Ground state of 3 logarithmic charges on the interval (0, 1) beside 2 fixed charges

3 classical unit charges move on the interval (0, 1), with the pair energy −ln|x − x′|. Each also has the energy U(x) = −ln|x| − 2 ln|x − 1|, from a charge 1 fixed at 0 and a charge 2 fixed at 1. Find the lowest energy E₀, and how close small clusters come to it from below.

Bounds are rounded outwards (lower ones down, upper ones up). Gaps come from the printed bounds.

With the order fixed, every term is convex, so the energy lies above its tangent plane and a stationary point is that sector's minimum. Following Stieltjes, let y = Π(x − x_i). The force on x_i from the other mobile charges is y″/(2y′), and must equal U′ = −1/x − 2/(x − 1). So (x² − x)y″ + (6x − 2)y′ vanishes at all 3 zeros of y, and is a multiple of y. The leading power fixes the factor as 24.

The operator acts as x ↦ 6x − 2, x² ↦ 14x² − 6x, x³ ↦ 24x³ − 12x². Matching powers from the top, each coefficient is the one before times −6/5, −1/3, −1/12, so y is proportional to the shifted Jacobi polynomial 30x³ − 36x² + 12x − 1, with zeros at 0.126, 0.383, 0.691.

The energy needs only symmetric functions. The discriminant Π(x_i − x_j)² is 2⁻²·5⁻³, while |y(0)| = 2⁻¹·3⁻¹·5⁻¹ and |y(1)| = 2⁻¹·3⁻¹. So
E₀ = 4 ln 2 + 3 ln 3 + 2.5 ln 5,
which lies between 10.092020 and 10.092021.

Cluster bounds, for comparison. Averaging over all subsets of m charges, E is 6/(m(m − 1)) times the mean energy of a subset in the weaker field tU, with t = (m − 1)/2. The same equation gives a subset's minimum. The last column is the gap per pair, relative to the unit coupling.
m | t | polynomial | best positions | minimum | factor | lower bound | gap
2 | 1/2 | 10x² − 8x + 1 | 0.155, 0.645 | 3.06882 | 3 | 9.206 | 30%